Quantum bond vibrations in a C₁₄H₁₀⁻ skeleton with one four-membered ring, one five-membered ring and one seven-membered ring

In a Su–Schrieffer–Heeger model without Coulomb terms, 15 π electrons in all, each of spin ½, move on 14 carbon atoms, bonded along 1–2–3–4–5–6–7–8–9–1, 3–6, 5–10–11–12–13–14–10. The one-electron matrix h has −t on each of the 16 bonds, and each t is the coordinate of its own untruncated oscillator, with the potential (t − 1)²/κ and the quantum ω. In units of an unstrained bond's hopping, κ = 0.6 and ω = 0.2. Enclose the ground energy E, counted from the free oscillators' zero-point energy.

Bounds are rounded outwards (lower ones down, upper ones up), and both terms of a bond's energy are rounded so as to lower it. The tables' gaps come from the printed numbers.

At t = 1, det(x + h) = (x² − x − 1)(x² + x − 1)(x¹⁰ − 13x⁸ + 56x⁶ − 2x⁵ − 92x⁴ + 12x³ + 47x² − 10x − 1). The occupied Hückel levels are −2.476, −2.029, −1.618, −1.309, −0.889, −0.618, −0.313, 0.075, the last singly, which before rounding give −18.428. A Lewis structure that doubles 1–2, 3–4, 5–10, 6–7, 8–9, 11–12, at t = 1.6, gives E ≤ −6·2.6 = −15.6.

At any geometry the electrons' energy is at least −tr|X| + μ, with X = h − μ, and tr|X| ≤ tr(A + XA⁻¹X)/2 for every matrix A > 0. That is quadratic in the t's, so H lies above a set of softened harmonic oscillators. For μ = 0 and a diagonal A, each atom adds −A/2. A bond gains −ct², with c the mean of 1/A on its two atoms, and its ground energy is −c/(1 − κc) + (ω/2)(√(1 − κc) − 1).
A = 2.1, as in McClelland's bound, gives E ≥ −14·1.05 − 16(0.6667 + 0.0155) = −25.6152. Better, take A = 2 on the ten atoms with two bonds and 2.4 on the four atoms with three bonds:
seven bonds of type 2–2: c = 1/2, 1 − κc = 7/10, energy −0.7143 − 0.0164
six bonds of type 2–3: c = 11/24, 1 − κc = 29/40, energy −0.6322 − 0.0149
three bonds of type 3–3: c = 5/12, 1 − κc = 3/4, energy −0.5556 − 0.0134
So E ≥ −(10·2 + 4·2.4)/2 − 7·0.7307 − 6·0.6471 − 3·0.569 = −25.5045.

From above, relaxing the bonds to t = 1 + κp, with p the bond order, moves the levels to −3.24, −2.77, −2.20, −1.82, −1.18, −0.89, −0.46, 0.10, at an elastic cost of 3.312. From the unrounded levels, that determinant gives E ≤ −21.722, and mixing in states with one phonon and one electron–hole pair gives E ≤ −21.825 (30 ms). The tables give upper minus lower bound relative to the upper bound's gain over Hückel, here 3.397. The choice A = |X|, with μ at the Fermi level, makes the inequality exact at one geometry, but here μ lies on the half-filled level, so |X| is singular. The first two rows are worked above, and the last bound is a separate certificate with a full matrix A.
A | E ≥ | gap
a number | −25.6152 | 112%
by number of bonds | −25.5045 | 108%
optimized (10 ms) | −22.382 | 16%

The optimized A leaves frequencies of 0.40, 0.55, 0.59, 0.62, 0.65, 0.67, 0.68, 0.70, 0.71, 0.77, 0.80, 0.81, 0.82, 0.84, 0.85, 0.87 times ω. Against the determinant it loses 0.660, 29% of that in the potential's minimum and 71% in zero-point energy, while the phonon admixture gains 0.103. Uncertified:
bonds | relaxed t | mean t in the lower bound
1–2 | 1.38 | 1.38
1–9 | 1.36 | 1.36
2–3 | 1.38 | 1.37
3–4 | 1.31 | 1.31
3–6 | 1.17 | 1.17
4–5 | 1.37 | 1.35
5–6 | 1.22 | 1.23
5–10 | 1.27 | 1.26
6–7 | 1.45 | 1.42
7–8 | 1.33 | 1.34
8–9 | 1.41 | 1.40
10–11, 10–14 | 1.34 | 1.33
11–12, 13–14 | 1.42 | 1.41
12–13 | 1.36 | 1.35

one change | range of relaxed t | E ≥, optimized A | E ≤ | gap
ω = 0.03 | as above | −21.942 | −21.739 | 6.1%
ω = 0.3 | as above | −22.607 | −21.867 | 22%
ω = 0.5 | as above | −23.020 | −21.941 | 31%
ω = 1 | as above | −23.940 | −22.084 | 51%
κ = 0.1 | 1.03 to 1.07 | −19.158 | −18.997 | 28%
κ = 0.2 | 1.06 to 1.14 | −19.820 | −19.564 | 23%
κ = 0.3 | 1.09 to 1.21 | −20.469 | −20.130 | 20%
κ = 1.2 | 1.29 to 1.97 | −26.168 | −25.217 | 14%
κ = 1.5 | 1.30 to 2.27 | −28.068 | −26.924 | 13%